Error bounds on the dipole moment μ_z of chlorine dioxide

Chlorine dioxide, ClO₂, lies in the yz plane, with z pointing from Cl along the bisector of its two equal bonds. It has Cl–O = 1.52 Å and ∠OClO = 118°. Ĥ is the Coulomb Hamiltonian of 19 electrons (14 more are frozen) in 12 orbitals: 5a₁² 3b₂² 6a₁² 7a₁² 2b₁² 4b₂² 5b₂² 8a₁² 1a₂² 3b₁¹ of Hartree–Fock (ROHF) in cc-pVDZ, and the 2 virtual combinations closest to the STO-3G space. Its rounded integrals define a finite-basis problem, not the continuum one. Energies are in mEh, with totals counted from E(ROHF) = −608.944 Eh. The spin-averaged Fock levels are 5a₁ −1528 (52% on O), 3b₂ −1382 (80% on O), 6a₁ −1017 (53% on O), 7a₁ −716 (51% on O), 2b₁ −708 (66% on Cl), 4b₂ −707 (72% on O), 5b₂ −524 (100% on O), 8a₁ −516 (85% on O), 1a₂ −512 (100% on O), 3b₁ −239 (65% on O), 9a₁ 283 (60% on O) and 6b₂ 360 (52% on Cl). Percentages are uncertified weights of orbitals on sets of like atoms and, below, of vectors in excitations i → a of the ROHF determinant (only the largest are listed).

ψ is the lowest of 2106 ²B₁ states (in C₂v), and A is the dipole moment μ_z, Σqz over all charges q, about the centre of nuclear charge (in D). Operators are projected on these states. Atomic orbitals are the valence STO-3G functions, projected on the active orbitals and Löwdin-orthogonalized. Enclose ⟨A⟩ in ψ from the means E, a and standard deviations σ, Δ of Ĥ, A in trial states φ: Ritz vectors in the Hartree–Fock determinant's Krylov spaces. A sharp floor under the second level may be used. Bounds are rounded outwards. Widths are taken from the printed bounds; other table entries, intermediate steps and diagnostics use unrounded values.

As an exception, ratios quoted in the text come from the printed numbers. Bounds on sin θ are rounded up, and the worst-case cos θ down.

The one-electron matrix of A has the rounded eigenvalues −3.61, −3.6, −1.94, −1.92, −1.73 (×2), −0.55, −0.4, −0.02, 1.97, 2.17, 4.25, and the frozen electrons add 10.48. Filling the unrounded ones from either end with 10 up spins and 9 down spins gives A₋ = −18.6 ≤ A ≤ A₊ = 12.6. Shell by shell, ROHF gives 10.481 (frozen electrons) − 2×0.423 (5a₁) − 2×1.159 (3b₂) + 2×0.375 (6a₁) + 2×0.190 (7a₁) + 2×0.337 (2b₁) − 2×1.473 (4b₂) − 2×1.566 (5b₂) − 2×0.926 (8a₁) − 2×1.734 (1a₂) − 0.285 (3b₁) ≈ −2.56. The determinant's Δ² = 2×1.90² (4b₂ → 6b₂) + 1.92² (2b₁ → 3b₁) + 2×1.07² (7a₁ → 9a₁) + 2×0.559² (8a₁ → 9a₁) + 2×0.364² (3b₂ → 6b₂) + 2×0.325² (6a₁ → 9a₁) + … ≈ 3.79², and its σ² = 420² is 8.2% 8a₁ 1a₂ → 3b₁ 6b₂, 8.1% 5b₂ 1a₂ → 3b₁ 9a₁ and 6.4% 7a₁ 4b₂ → 9a₁ 6b₂. The second ²B₁ level (60% 2b₁ → 3b₁), rounded down, is β = 172. A verified Cholesky factorization of Ĥ − β plus a rank-one term proves that only ψ lies below it (this step needs the whole matrix, and is not timed below).

Write ψ = φ cos θ + χ sin θ, with χ ⊥ φ. Any admixture of levels above β adds to the spread of φ's energy, so (Temple, Eckart) tan θ ≤ σ/(β − E), which for Krylov 2 is 190.2/(172 + 95.2): at worst, sin θ = 0.581 and cos θ = 0.8139. If B ⪰ 0 has mean b in φ, Cauchy–Schwarz gives ⟨B⟩ ≥ ⟨ψ|B|φ⟩²/b ≥ (b cos θ − Δ sin θ)²/b for a positive bracket (Weinhold). Here a = −2.53 and Δ = 3.362. For B = A + 18.6 the bracket is 16.07×0.8139 − 3.362×0.581 = 11.13, so ⟨A⟩ ≥ −18.6 + 11.13²/16.07 ≈ −10.9. For B = 12.6 − A the bracket is 15.13×0.8139 − 3.362×0.581 = 10.36, so ⟨A⟩ ≤ 12.6 − 10.36²/15.13 ≈ 6.

The same steps for each trial state, with the milliseconds taken to find it, give:
φ | dimension | ms | E | σ | a | Δ | sin θ ≤ | lower | upper
ROHF | 1 | <0.1 | 0.0 | 420 | −2.56 | 3.79 | 0.926 | −18.2 | 12.3
Krylov 2 | 2 | 9 | −95.2 | 190 | −2.53 | 3.36 | 0.581 | −10.9 | 5.5
Krylov 4 | 4 | 19 | −115.5 | 75.6 | −2.46 | 3.24 | 0.255 | −5.1 | 0.1
Krylov 6 | 6 | 29 | −119.5 | 42.9 | −2.38 | 3.29 | 0.146 | −3.7 | −1.1
Krylov 8 | 8 | 34 | −120.7 | 21.3 | −2.34 | 3.31 | 0.0726 | −2.9 | −1.7
Krylov 12 | 12 | 47 | −121.0 | 3.30 | −2.33 | 3.30 | 0.0113 | −2.41 | −2.25
Krylov 16 | 16 | 60 | −121.0 | 0.620 | −2.328 | 3.30 | 0.00212 | −2.343 | −2.314
Krylov 24 | 24 | 86 | −121.0 | 0.0164 | −2.32731 | 3.30 | 5.61×10⁻⁵ | −2.32769 | −2.32694

The ROHF value, −2.559589, is first excluded by Krylov 12, and Krylov 24 proves that correlation in this space raises ⟨A⟩ by 0.23189 to 0.23265 D. ⟨A⟩ is negative, as Krylov 6 is the first to prove. The width at Krylov 24 is 0.32% of 0.233, the distance from ROHF's −2.560 to the uncertified true −2.327.

Diagonalization (uncertified) gives E₀ = −121.02 and ⟨A⟩ = −2.327300, and locates the slack. For some of the trial states, the table compares the bound on sin θ that an exact E₀ would allow with the true value, and then shows what the error χ is made of and how much it changes ⟨A⟩:
φ | E − E₀ | Eckart's √((E − E₀)/(β − E₀)) | true sin θ | χ | cosine of χ and (A − a)φ | linear term, sin 2θ ⟨χ, Aφ⟩ | ⟨A⟩ − a
Krylov 2 | 26 | 0.30 | 0.20 | 45% singles | 0.14 | 0.18 | 0.20
Krylov 4 | 5.5 | 0.14 | 0.11 | 67% singles | 0.16 | 0.12 | 0.13
Krylov 6 | 1.5 | 0.072 | 0.058 | 71% singles | 0.13 | 0.051 | 0.053
Krylov 8 | 0.30 | 0.033 | 0.023 | 71% singles | 0.064 | 0.0098 | 0.010
Krylov 12 | 0.010 | 0.0060 | 0.0047 | 80% singles | 0.11 | 0.0035 | 0.0035

At Krylov 4, the bound on sin θ is 2.3 times the truth: it allows for an error only 293 above E₀, while the root-mean-square excitation is 666.

With Krylov 24's sin θ ≤ 5.61×10⁻⁵, other observables are bounded too:
observable | range | ROHF | a | Δ | lower | upper
mean square charge of Cl, (n − 7)², where n counts the electrons in its valence atomic orbitals | [0, 16] | 2.5928 | 2.06573 | 2.39 | 2.06545 | 2.06600
local spin of Cl, S² of the electrons in its valence atomic orbitals | [0, 3.75] | 0.9928 | 1.05140 | 0.925 | 1.05130 | 1.05151

Varying Cl–O, with new orbitals, Krylov 24 gives:
Cl–O | β − E | σ | sin θ ≤ | range | a | Δ | lower | upper
1.30 Å | 451 | 0.00225 | 5.00×10⁻⁶ | [−15.7, 13.9] | −1.779518 | 3.04 | −1.779549 | −1.779487
1.52 Å | 293 | 0.0164 | 5.61×10⁻⁵ | [−18.6, 12.6] | −2.32731 | 3.30 | −2.32769 | −2.32694
1.80 Å | 103 | 0.871 | 0.00849 | [−22.2, 11.8] | −1.90 | 3.49 | −1.96 | −1.83
2.40 Å | 3 | 40.2 | 0.997 | [−28.6, 12.8] | −0.1 | 2.90 | A₋ | A₊